Delsarte–Yudin bounds for 43 particles on the sphere S² with the Hertzian repulsion max(0, 1 − r/1.7)^(5/2)

N = 43 classical particles lie on the unit sphere in ℝ³, and r is the chord between two. The energy E sums max(0, 1 − r/1.7)^(5/2) over all 903 pairs, and E₀ is its minimum. Particles may coincide.

Bounds are rounded outwards (lower ones down, upper ones up). Gaps and the slack on the trial come from the printed bounds.

Write max(0, 1 − r/1.7)^(5/2) as f(t), with t = x·y = 1 − r²/2. The zonal polynomials of S² are P₁ = t, P₂ = (3t² − 1)/2, P₃ = (5t³ − 3t)/2, P₄ = (35t⁴ − 30t² + 3)/8, P₅ = (63t⁵ − 70t³ + 15t)/8, … By the addition theorem, each structure factor S_k = 1 + (2/43) Σ_pairs P_k(t) is a sum of squares. For h = Σ c_k P_k,
E = 924.5 c₀ − 21.5 h(1) + Σ_pairs (f − h) + 21.5 Σ_(k≥1) c_k S_k,
so E₀ ≥ 924.5 c₀ − 21.5 h(1) if h ≤ f and c₁, c₂, … ≥ 0. Numerically f = 0.0917 + 0.208 P₁ + 0.201 P₂ + 0.130 P₃ + 0.0741 P₄ + 0.0489 P₅ + 0.0359 P₆ + 0.0262 P₇ + 0.0204 P₈ + … No coefficient with 1 ≤ k ≤ 20 is below −10⁻⁵.

Linear programs find h, and interval arithmetic proves h ≤ f. The dual optimum (uncertified) gives a particle w partners at each contact point t, and its first negative S_k shows the least degree worth trying next.
degree | t (w) with w ≥ 0.01 | f(t) | lower bound | next S_k ≤ −0.002 (k ≤ 30) | seconds
1 | −0.024 (42) | 0.01 | 8.9 | S₂ = −20 | 0.07
2 | −1 (10.5), 0.301 (31.5) | 0, 0.051 | 34.6 | S₃ = −22 | 0.06
3 | −0.589 (20.9), 0.537 (21.1) | 0, 0.124 | 56.2 | S₄ = −15 | 0.04
4 | −1 (4.6), −0.31 (21.4), 0.645 (15.9) | 0, 0.001, 0.181 | 62.15 | S₅ = −15 | 0.05
5 | −0.782 (11.6), −0.031 (18.5), 0.725 (11.9) | 0, 0.01, 0.239 | 64.73 | S₆ = −11 | 0.05
7 | −0.867 (7.2), −0.368 (13.4), 0.286 (13.5), 0.8 (7.8) | 0, 0.0001, 0.048, 0.312 | 66.793 | S₈ = −8.4 | 0.07
9 | −0.913 (4.7), −0.572 (9.6), −0.068 (11.5), 0.446 (10.1), 0.83 (6.1) | 0, 0, 0.007, 0.089, 0.35 | 67.1512 | S₁₀ = −4.4 | 0.1
12 | −1 (0.24), …, −0.309 (8.4), 0.093 (8.8), 0.5 (8.4), 0.836 (5.7) | 0, …, 0.001, 0.02, 0.109, 0.358 | 67.1836 | S₁₅ = −7.2 | 0.1
30 | −0.964 (1.2), …, 0.186 (2.9), 0.442 (5.9), 0.589 (3.1), 0.838 (5.5) | 0, …, 0.031, 0.088, 0.149, 0.361 | 67.2013 | – | 0.2

The best of 300 descents has, numerically, the point group C1, 43 inequivalent sites and the Delaunay coordinations 5 (×12), 6 (×31), with t from −0.999 to 0.863. Its S_k start 3×10⁻⁷, 1.0×10⁻⁵, 4.0×10⁻⁵, 0.00013, 0.00095, 0.0066, 0.012, 0.013. Its verified energy gives 67.2013 ≤ E₀ ≤ 67.2277. Random positions average 82.85, so the correlation energy (the amount that the upper bound saves) is 15.62. Relative to the correlation energy, the gap is 373% at degree 1, 209% at 2, 71% at 3, 33% at 4, 16% at 5, 2.8% at 7, 0.49% at 9, 0.28% at 12 and 0.17% at 30.

A short certificate is exactly
h = 0.089313 + 0.20162 P₁ + 0.18969 P₂ + 0.11597 P₃ + 0.05783 P₄ + 0.03137 P₅ + 0.01777 P₆ + 0.0086 P₇ + 0.00358 P₈ + 0.00154 P₉,
with h ≤ f proved on 43 subintervals. It has h(1) = 0.717283 against f(1) = 1, so E₀ ≥ 67.1482. Its slack on the trial is 0.0795. From unrounded values, the S_k supply 9.7% of that, including S₆ (3.2%) and S₇ (2.7%). The table shares out the rest, assigning the trial's pairs to the nearest local minimum of f − h.
t | P₁, P₂, P₃, P₄, P₅, P₆, P₇, P₈, P₉ | f | h | pairs | share of slack
−0.913 | −0.913, 0.75, −0.533, 0.289, −0.048, −0.16, 0.312, −0.395, 0.403 | 0 | −0.000008 | 133 | 34.4%
−0.57 | −0.57, −0.013, 0.392, −0.382, 0.078, 0.237, −0.317, 0.132, 0.14 | 0 | −0.000006 | 157 | 7.7%
−0.3 | −0.3, −0.365, 0.383, 0.073, −0.345, 0.129, 0.224, −0.239, −0.064 | 0.000602 | 0.000600 | 70 | 1.1%
−0.069 | −0.069, −0.493, 0.103, 0.357, −0.127, −0.282, 0.145, 0.228, −0.158 | 0.007319 | 0.007318 | 201 | 3.5%
0.447 | 0.447, −0.2, −0.447, −0.2, 0.197, 0.328, 0.103, −0.2, −0.261 | 0.089821 | 0.089818 | 216 | 19.2%
0.83 | 0.83, 0.533, 0.184, −0.132, −0.345, −0.415, −0.344, −0.172, 0.036 | 0.349879 | 0.349878 | 126 | 24.4%

The same h gives E₀ ≥ 0.0446565N² − 0.3586415N for every N.
N | lower | upper
41 | 60.3632 | 60.4236
42 | 63.7111 | 63.7786
43 | 67.1482 | 67.2277
44 | 70.6747 | 70.7615
45 | 74.2905 | 74.3866